Sturmian bounds for H₁₁¹⁰⁺ as a centred pentagonal prism

Nucleus 1 (charge 1) is at (0,0,0); nuclei 2–6 (charge 1) are at height z = 2, 1.7 from the z axis, at azimuths 0°, 72°, …, 288°; nuclei 7–11 (charge 1) are at height z = −2, 1.7 from the z axis, at azimuths 0°, 72°, …, 288°. They are held fixed. An electron in ℝ³, at distances r₁, …, r₁₁ from them, has H = −½Δ − 1/r₁ − … − 1/r₁₁ in atomic units. We enclose its ground energy E.

Bounds are rounded outwards (lower ones down, upper ones up), and the ratios Mv/v up for E's lower bound and down for its upper one. Gaps and percentages of −E come from the printed bounds.

The point group D₅h makes the sites within {2–11} equivalent. The table gives the distances Rᵢⱼ, the potential of the other charges Zⱼ, and ⟨H⟩ (rounded up) in each nucleus's own 1s orbital. Distances, overlaps and matrices are shown rounded, but used unrounded.
site | to 1 | to 2–11 | Σ Zⱼ/Rᵢⱼ | 1s energy
1 | – | 2.62 (×10) | 3.81 | −4.23
2 | 2.62 | 1.998 (×2), 3.23 (×2), 4, 4.47 (×2), 5.14 (×2) | 3.09 | −3.51
Site 1 gives E ≤ −4.23, and merging all 11 units of charge gives E ≥ −60.5.

In the inner product of −½Δ + k²/2, k/rᵢ = Σₙ Pᵢₙ/n, where Pᵢₙ projects on the n² Sturmians of shell n about site i (hydrogen orbitals, all with exponent k). So H ≥ −k²/2 exactly when K = Σ ZᵢPᵢₙ/n is at most k (Birman–Schwinger). Past shell N, replacing 1/n by 1/(N+1) raises K and gives a lower bound on E, while replacing it by 0 gives an upper bound. As Σₙ Pᵢₙ = 1, either leaves a finite matrix.

For N = 1, K ≤ 5.5 + ½Σ ZᵢPᵢ₁, and that sum's nonzero eigenvalues are those of Mᵢⱼ = S(Rᵢⱼ)Zⱼ, with the overlap S(R) = (1+kR)e^(−kR). For a positive v, the top one lies between the least and greatest (Mv)ᵢ/vᵢ (Collatz–Wielandt). At k = 6.1, S(1.998) = 6.7×10⁻⁵ and the rest are under 0.0005. With v = 1 the greatest ratio is 1.001. So K ≤ 5.5 + 1.001/2 ≤ 6.1, and E ≥ −18.605.
For the upper bound, K ≥ Σ ZᵢPᵢ₁. At k = 1.55, S(1.998) = 0.185, S(2.62) = 0.087, S(3.23) = 0.040, S(4) = 0.015, S(4.47) = 0.0078 and S(5.14) = 0.0031. Here are M, with its columns summed over equivalent sites, and a v:
M | 1 | 2–11 | v | Mv/v
1 | 1 | 0.867 | 1 | 1.866
2 | 0.087 | 1.486 | 1 | 1.573
So K reaches 1.573 ≥ 1.55, and E ≤ −1.20125.

More shells, with k tuned, give these bounds in interval arithmetic. Only functions invariant under D₅h are needed, as the ground state is positive.
N | functions | tail 11/(N+1) | lower | upper | gap/(−E) | time
1 | 2 | 11/2 | −18.1 | −1.2 | 389% | 40 ms
2 | 6 | 11/3 | −9.40 | −1.91 | 172% | 50 ms
3 | 14 | 11/4 | −6.21 | −2.62 | 83% | 60 ms
4 | 26 | 11/5 | −4.92 | −3.23 | 39% | 50 ms
6 | 69 | 11/7 | −4.41 | −4.14 | 6.2% | 60 ms
8 | 144 | 11/9 | −4.361 | −4.317 | 1.0% | 0.1 s
12 | 424 | 11/13 | −4.3498 | −4.3404 | 0.22% | 0.6 s
16 | 937 | 11/17 | −4.3478 | −4.3439 | 0.090% | 2.7 s
20 | 1753 | 11/21 | −4.3471 | −4.3450 | 0.048% | 13 s
From N = 12 to 20 the gap falls like N^−2.9. The upper bound passes site 1's −4.23 by N = 8. An uncertified Ritz calculation in 473 Gaussians gives −4.3462.

A cut only misprices the weight beyond it. Here, uncertified, are the N = 20 trial state's weights ⟨Pᵢₙ⟩ in percent, the Gaussians' ⟨1/rᵢ⟩ = −∂E/∂Zᵢ, and the same derivative of the N = 2 lower bound.
site | n=1 | 2 | 3 | 4 | 5 | 6 | 7 | n>7 | ⟨1/rᵢ⟩ | at N=2
1 | 31.7 | 32.7 | 20.1 | 10.7 | 3.7 | 0.4 | 0.3 | 0.4 | 0.972 | 1.49
2 | 1.5 | 4.7 | 12.2 | 22.1 | 26.0 | 19.2 | 8.7 | 5.6 | 0.394 | 1.72
So ⟨−½Δ⟩ ≈ −4.346 + 0.972 + 10×0.394 ≈ 0.57. Cutting only some sites from 12 shells to 2 drops the lower bound from −4.350 to −9.389 for {2–11} (116% of −E) and −4.385 for {1} (0.81%).

Taking one nucleus away, with the others fixed, releases its repulsion less the rise in E:
removed | N | new E | repulsion lost | net energy released
1 | 16 | [−3.6475, −3.6420] | [3.8096, 3.8097] | [3.1045, 3.1122]
2 | 8 | [−4.013, −3.973] | [3.0863, 3.0864] | [2.712, 2.755]
Losing nucleus 1 provably releases most among these.